Jaynes–Cummings–Hubbard model on the honeycomb lattice at filling 1

Each site of the infinite honeycomb lattice holds any number of photons a, and one two-level atom with lowering operator σ, so that n = a†a + σ†σ counts excitations. A site has 3 neighbours.
H = −Σ_⟨ij⟩ K_ij + Σ u_i, with K_ij = a_i†a_j + h.c. and u = 6σ†σ − 12(a†σ + σ†a).
Bound e, the lowest energy per site at mean density ⟨n⟩ = 1.

Bounds and percentage ranges are rounded outwards (lower ends down, upper ends up). Gaps and other percentages come from the printed numbers.

Anderson's bound writes H as a sum of overlapping cluster Hamiltonians h, each at least its lowest level. A chemical potential handles the density: replacing u by v = u + 8.4n shifts e by 8.4. Each h conserves N = Σ n, so small N can be diagonalized (levels at or near the minimum are rounded down, to certified floors). For the tail of large N, h is bounded by a sum of one-site floors, since ±K_ij ≤ n_i + n_j, and a tangent to the lower polariton, 3 − √(9 + 144n), gives u ≥ −25/4 − 4n.
A bond has h = −K₁₂ + (1/3)(v₁ + v₂). On |σ, σ⟩, |a, σ⟩, |a, a⟩, |aσ, 0⟩, |a², 0⟩ (symmetrized) it is [9.6, −4√2, 0, 0, 0; −4√2, 7.6, −4√2, −1, 0; 0, −4√2, 5.6, 0, −2; 0, −1, 0, 7.6, −4√2; 0, 0, −2, −4√2, 5.6]. For N = 0…5 the lowest levels are 0, −0.972, −1.5079, −1.481, −1.181, −0.707. For whole n the floor is (7/15)n − 25/12 ≥ 0.46n − 25/12 on each end, so h ≥ 0.46N − 25/6, which is at least −1.4067 from N = 6 on. So e ≥ −8.4 + 3/2 × (−1.5079) ≥ −10.662.

For the star of bonds around a site, let h be 0.59u + 5.16n at the centre, plus the mean of 0.41u + 3.89n − 1.5K over its 3 neighbours. For N = 0…7 the lowest levels are 0, −0.78, −1.12, −1.318, −1.3855, −1.307, −1.122, −0.858, and none is below −0.534 from there to N = 19. For whole n the floor is 1.3n − 3.6875 ≥ 0.25n − 3.6875 on the centre and 0.25n − 41/48 ≥ 0.25n − 41/48 on each of 3 tips, so h ≥ 0.25N − 6.25, which is at least −1.25 from N = 20 on. The stars add up to H with u replaced by u + 9.05n, so e ≥ −9.05 − 1.3855 ≥ −10.436.

Trial states bound e from above. The best Gutzwiller product of one-site states that was found has probabilities P(0), P(1), … ≈ 0.220, 0.584, 0.172, 0.022, 0.002, <0.001, … with |⟨a⟩| = 0.80 and |⟨σ⟩| = 0.40. From its unrounded amplitudes, on-site energy −8.314 and hopping −1.933 give e ≤ −10.247. Products of clusters of 2 sites, holding 1/3 of the bonds, give −10.262. Those of 3 sites, holding 4/9 of the bonds, give −10.268.

In the table, a cluster's bonds first have equal weights within a class, each with its share of its ends. Then each u, n and bond gets its own weight. The chemical potential is optimized for every entry. Sectors up to the listed N are certified one by one, on symmetric states, which hold the lowest level by Perron–Frobenius. Gaps from the reweighted bounds to −10.268 are relative to T = 1.92, the size of the hopping energy in the cluster product.
clusters | sites | N ≤ | states in the largest sector | e ≥ (equal) | e ≥ (reweighted) | gap | seconds
bonds | 2 | 18 | 37 | −10.662 | −10.662 | 21% | 0.04
pairs of adjacent bonds | 3 | 10 | 211 | −10.517 | −10.509 | 13% | 0.2
stars | 4 | 19 | 3436 | −10.442 | −10.436 | 8.8% | 1

Once averaged over the lattice's symmetries, a state has the same ⟨n⟩, ⟨u⟩ and ⟨K⟩ throughout each class, and reweighting exploits that. The optimum of the equally weighted stars has these uncertified averages:
part | averages | its best share of the class's u or K
α: 1 site of degree 3 | ⟨n⟩ = 1.00, ⟨u⟩ = −8.45 | 0.59
β: 3 sites of degree 1 | ⟨n⟩ = 1.00, ⟨u⟩ = −8.60 | 0.41
3 bonds α–β | ⟨K⟩ = 1.28 | 1.00
After reweighting, ⟨u⟩ = −8.51 on sites and ⟨K⟩ = 1.29 on bonds. Leaving the weights of n or of u unoptimized gives −10.440 or −10.442. With all weights free, also making equivalent sites agree on every P(n) up to n = 4 gives −10.434. At the reweighted optimum (−10.436) the 4-site cluster has N = 4, and P(n) ≈ 0.182, 0.647, 0.160, 0.011, <0.001, … on a site of degree 3, against 0.214, 0.595, 0.170, 0.020, 0.001, <0.001, … in the cluster product. Thus −10.434 ≤ e ≤ −10.268, and the Gutzwiller bound is too high by 1.0% to 9.8% of T.

With the hopping scaled by s, using reweighted stars:
s | e ≥ | Gutzwiller e ≤
1/4 | −9.422 | −9.369
1/2 | −9.625 | −9.448
3/4 | −9.983 | −9.794
5/4 | −10.938 | −10.751
3/2 | −11.469 | −11.285
2 | −12.584 | −12.409
As e is concave in s, the true hopping energy at s = 1 is at least (−12.584 + 10.268)/1 = −2.316 and at most (−10.268 + 9.625)/0.5 = −1.286.